Four particles on a line with contact forces, of masses 1, 1, 1 and 1

In the 1D continuum (ħ = 1), four particles with masses 1, 1, 1 and 1 have
H = p₁²/2 + p₂²/2 + p₃²/2 + p₄²/2 + δ(x₁₂) − δ(x₁₃) − δ(x₁₄) − δ(x₂₃) − δ(x₂₄) − δ(x₃₄).
E is the bottom of the spectrum at zero total momentum, with no exchange symmetry imposed. Here xᵢⱼ = xᵢ − xⱼ.

Final and intermediate bounds are rounded outwards (lower ones down, upper ones up). Percentage gaps come from the printed bounds.

1. Pairs. If the momentum k is conjugate to a separation x, the lowest level of ak² − gδ(x) is −g²/(4a). A sum of such terms is at least the sum of their minima, and repulsions can be dropped. If each particle splits its kinetic energy equally among its attractive pairs, they get a = 5/12, 5/12, 5/12, 5/12, 1/3, and E ≥ −(4/(5/12) + 1/(1/3))/4 = −3.15.

2. Local energy. The kinks of ψ = exp(−(1/2)(−|x₁₂| + |x₁₃| + |x₁₄| + |x₂₃| + |x₂₄| + |x₃₄|)) cancel every δ. With the particles in a given order, ψ decays along each gap at a rate that sums the coefficients across it. Let Q = Σ (change of rate at a particle)²/(its mass). With rates in units of 1/2, Hψ/ψ = −(1/8)Q. Up to symmetry, with relative multiplicities marked ×, the orders are
1234 (×2): rates 1, 4, 3; Q = 1² + 3² + 1² + 3² = 20
1324 (×2): rates 1, 2, 3; Q = 1² + 1² + 1² + 3² = 12
1342: rates 1, 2, 1; Q = 1² + 1² + 1² + 1² = 4
3124: rates 3, 2, 3; Q = 3² + 1² + 1² + 3² = 20
By Barta's inequality a worst order, 1234, gives E ≥ −(1/8)·20 = −2.5.

3. The same ψ as a trial state. An order's weight is its relative multiplicity (1 unless marked) over the product of its rates:
Σ weights = 2/12 + 2/6 + 1/2 + 1/18 = 19/18 ≤ 1.0556,
Σ weights·Q = 40/12 + 24/6 + 4/2 + 20/18 = 94/9 ≥ 10.444,
so E ≤ −(1/8)·10.444/1.0556 = −1865/1508 ≤ −1.236.

Result: −2.5 ≤ E ≤ −1.236. Relative to the trial state's total binding, 1.236, the gaps are 155% (equal shares) and 102% (local energy). Orders equivalent to 1234 hold 15.8% of ψ², and those equivalent to 1342, with the largest weight, hold 47.4%.

The same argument bounds each pair of fragments. Their largest Q (0 for one without attraction) add up to one of these values, each shown for one split:
234 and 1: 2² + 2² = 8
34 and 12: 1² + 1² = 2
24 and 13: 1² + 1² + 1² + 1² = 4
So the break-up threshold is at least −(1/8)·8 = −1, and the cluster is bound by at least 0.236.

Second case. Four particles with masses 1, 1, 1 and 1 have
H = p₁²/2 + p₂²/2 + p₃²/2 + p₄²/2 + δ(x₁₂) − 6δ(x₁₃) − 6δ(x₁₄) − 6δ(x₂₃) − 6δ(x₂₄) − 3δ(x₃₄).

1. Pairs. If each particle splits its kinetic energy equally among its attractive pairs, they get a = 5/12, 5/12, 5/12, 5/12, 1/3, and E ≥ −(4·36/(5/12) + 9/(1/3))/4 = −93.15.

2. Local energy. The kinks of ψ = exp(−(1/2)(−|x₁₂| + 6|x₁₃| + 6|x₁₄| + 6|x₂₃| + 6|x₂₄| + 3|x₃₄|)) cancel every δ. With rates in units of 1/2, Hψ/ψ = −(1/8)Q. Up to symmetry, with relative multiplicities marked ×, the orders are
1234 (×2): rates 11, 24, 15; Q = 11² + 13² + 9² + 15² = 596
1324 (×2): rates 11, 14, 15; Q = 11² + 3² + 1² + 15² = 356
1342: rates 11, 14, 11; Q = 11² + 3² + 3² + 11² = 260
3124: rates 15, 14, 15; Q = 15² + 1² + 1² + 15² = 452
By Barta's inequality the worst order, 1234, gives E ≥ −(1/8)·596 = −74.5.

3. The same ψ as a trial state.
Σ weights = 2/3960 + 2/2310 + 1/1694 + 1/3150 = 193/84700 ≤ 0.0022787,
Σ weights·Q = 1192/3960 + 712/2310 + 260/1694 + 452/3150 ≥ 0.90621,
so E ≤ −(1/8)·0.90621/0.0022787 ≤ −49.71.

Result: −74.5 ≤ E ≤ −49.71. Relative to the trial state's total binding, 49.71, the gaps are 87.4% (equal shares) and 49.9% (local energy). Orders equivalent to 1234 hold 22.2% of ψ², and those equivalent to 1324, with the largest weight, hold 38.0%.

The same argument bounds each pair of fragments. Their largest Q (0 for one without attraction) add up to one of these values, each shown for one split:
234 and 1: 12² + 3² + 9² = 234
124 and 3: 5² + 7² + 12² = 218
34 and 12: 3² + 3² = 18
24 and 13: 6² + 6² + 6² + 6² = 144
So the break-up threshold is at least −(1/8)·234 = −29.25, and the cluster is bound by at least 20.46.

Third case. Four particles with masses 1, 1, 1 and 1 have
H = p₁²/2 + p₂²/2 + p₃²/2 + p₄²/2 − 4δ(x₁₂) − 3δ(x₁₃) − 3δ(x₁₄) − 3δ(x₂₃) − 3δ(x₂₄) − δ(x₃₄).

1. Pairs. If each particle splits its kinetic energy equally among its pairs, they get a = 1/3, 1/3, 1/3, 1/3, 1/3, 1/3, and E ≥ −(16/(1/3) + 4·9/(1/3) + 1/(1/3))/4 = −39.75.

2. Local energy. The kinks of ψ = exp(−(1/2)(4|x₁₂| + 3|x₁₃| + 3|x₁₄| + 3|x₂₃| + 3|x₂₄| + |x₃₄|)) cancel every δ. With rates in units of 1/2, Hψ/ψ = −(1/8)Q. Up to symmetry, with relative multiplicities marked ×, the orders are
1234 (×2): rates 10, 12, 7; Q = 10² + 2² + 5² + 7² = 178
1324 (×2): rates 10, 11, 7; Q = 10² + 1² + 4² + 7² = 166
1342: rates 10, 11, 10; Q = 10² + 1² + 1² + 10² = 202
3124: rates 7, 11, 7; Q = 7² + 4² + 4² + 7² = 130
By Barta's inequality the worst order, 1342, gives E ≥ −(1/8)·202 = −25.25.

3. The same ψ as a trial state.
Σ weights = 2/840 + 2/770 + 1/1100 + 1/539 = 313/40425 ≤ 0.0077428,
Σ weights·Q = 356/840 + 332/770 + 202/1100 + 130/539 ≥ 1.2798,
so E ≤ −(1/8)·1.2798/0.0077428 ≤ −20.66.

Result: −25.25 ≤ E ≤ −20.66. Relative to the trial state's total binding, 20.66, the gaps are 92.4% (equal shares) and 22.2% (local energy). Orders equivalent to 1342 hold 11.7% of ψ², and those equivalent to 1324, with the largest weight, hold 33.5%.

The same argument bounds each pair of fragments. Their largest Q add up to one of these values, each shown for one split:
234 and 1: 6² + 2² + 4² = 56
124 and 3: 7² + 7² = 98
34 and 12: 1² + 1² + 4² + 4² = 34
24 and 13: 3² + 3² + 3² + 3² = 36
So the break-up threshold is at least −(1/8)·98 = −12.25, and the cluster is bound by at least 8.41.